Temple's bound with a proved gap for an 11-site piece of the triangular lattice in the Hubbard model

The sites, with one orbital each, lie on a triangular grid:

 1   2   3   4   5
       6   7       8
         9  10  11

The 16 nearest-neighbour bonds are 1–2–3–4–5, 6–7, 9–10–11, 2–6, 3–6, 3–7, 4–7, 5–8, 6–9, 7–9, 7–10 and 8–11. The Hamiltonian is H = −t Σ hᵢⱼ + U Σ nᵢ↑nᵢ↓, where hᵢⱼ = Σσ (c†ᵢσ cⱼσ + h.c.) hops along a bond. Here t = 1 and U = 3, so energies are in units of t.

With five electrons and total spin 3/2, this finite lattice model has 3,168 multiplets, with energies E₀ ≤ E₁ ≤ …. We bound E₀ from both sides, using only products of the Hamiltonian with vectors.

Bounds are rounded outwards: lower ones (including Temple's ρ) down, and upper ones (the mean energies) up. Differences and percentages come from the printed numbers.

Temple's inequality says that a state with mean energy m and variance σ² gives E₀ ≥ m − σ²/(ρ − m), provided that m < ρ ≤ E₁. It follows from ⟨(H − E₀)(H − ρ)⟩ ≥ 0. A Ritz value for E₁ is an upper bound, so it can't serve as ρ. But the repulsion is positive, so no level Eⱼ falls as U grows, and at U = 0 all are known. The one-electron levels are −3.5160, −1.7703, −1.4823, −1.0429, −0.0636, 0, 1, 1.3466, 1.5372, 1.8049 and 2.1864. Listing their occupations from the lowest up, the free quartets begin:

level | occupations | energy
E₀ | 2111 | −11.3275
E₁ | 21101 | −10.3482
E₂ | 211001 | −10.2846
E₃ | 21011 | −9.9088
E₄ | 210101 | −9.8452
E₅ | 20111 | −9.6208

The free E₁ gives ρ = −10.349, but at U = 3 the best trial state has m = −10.561858, which leaves little room. So start from E₃ ≥ −9.909 and raise U in steps, with the start and the steps planned from the numerical low spectrum up to the final U. Eⱼ ≥ x means that at most j levels lie below x, so finding i of them in a window under x leaves at most j − i below the window, there and at all larger U. Residuals verify each value to 10⁻⁴ (<0.01 s in all, without the planning).

U | known | eigenvalues found below that | conclusion
1.15 | E₃ ≥ −9.909 | −9.9257, −9.97691 | E₁ ≥ −9.978

So ρ = −9.978 is valid at U = 3, whereas such a chain from E₂ is estimated to end near −10.29. The trial states are Lanczos vectors grown from the free ground quartet, which has Σ⟨nᵢ↑nᵢ↓⟩ = 0.0016 + 0.0345 + 0.0553 + 0.0373 + 0.0037 + 0.0506 + 0.0884 + 0.0012 + 0.0358 + 0.0269 + 0.0034 = 0.3387, and so m ≈ −11.3275 + 3×0.3387. The tridiagonal matrix begins with −10.31, −1.37, −3.45, −3.85, −3.78 on its diagonal and 1.42, 2.29, 3.52, 2.97 beside it. Lehmann's bound is Temple's for the vector of the same Krylov space that makes it highest. Widths are shares of the 0.251 that m gains in all.

Lanczos steps | m ≥ E₀ | σ² | ρ − m | Temple | width | Lehmann | width
0 | −10.311 | 2.02 | 0.333 | −16.4 | 2426% | −16.4 | 2426%
1 | −10.531 | 0.123 | 0.553 | −10.76 | 91% | −10.75 | 87%
2 | −10.550 | 0.0355 | 0.572 | −10.613 | 25% | −10.598 | 19%
3 | −10.557 | 0.0134 | 0.579 | −10.581 | 9.6% | −10.573 | 6.4%
4 | −10.5605 | 0.00598 | 0.5825 | −10.571 | 4.2% | −10.5660 | 2.2%
6 | −10.56168 | 0.000673 | 0.58368 | −10.5629 | 0.49% | −10.56234 | 0.26%
8 | −10.5618236 | 0.000144 | 0.5838236 | −10.56208 | 0.10% | −10.56194 | 0.046%
10 | −10.561853 | 0.0000265 | 0.583853 | −10.561899 | 0.018% | −10.561875 | 0.0088%
12 | −10.561858 | 0.0000033 | 0.583858 | −10.561864 | 0.0024% | −10.561862 | 0.0016%

Taking E₀ ≈ −10.561858, after one step the upper bound is off by 0.031 and Temple's by 0.20. The inequality allows the admixed states to sit at ρ, 0.584 above E₀, while their typical excitation energy σ²/(m − E₀) is 0.123/0.031 ≈ 4.0. The numerical E₁ ≈ −9.550 in place of ρ would narrow Temple's last bracket by a factor of 1.73. Temple's last bound is −10.561864, and Lehmann's best gives −10.561862 ≤ E₀ ≤ −10.561858. This quartet is nondegenerate, with the next at least 0.583858 higher.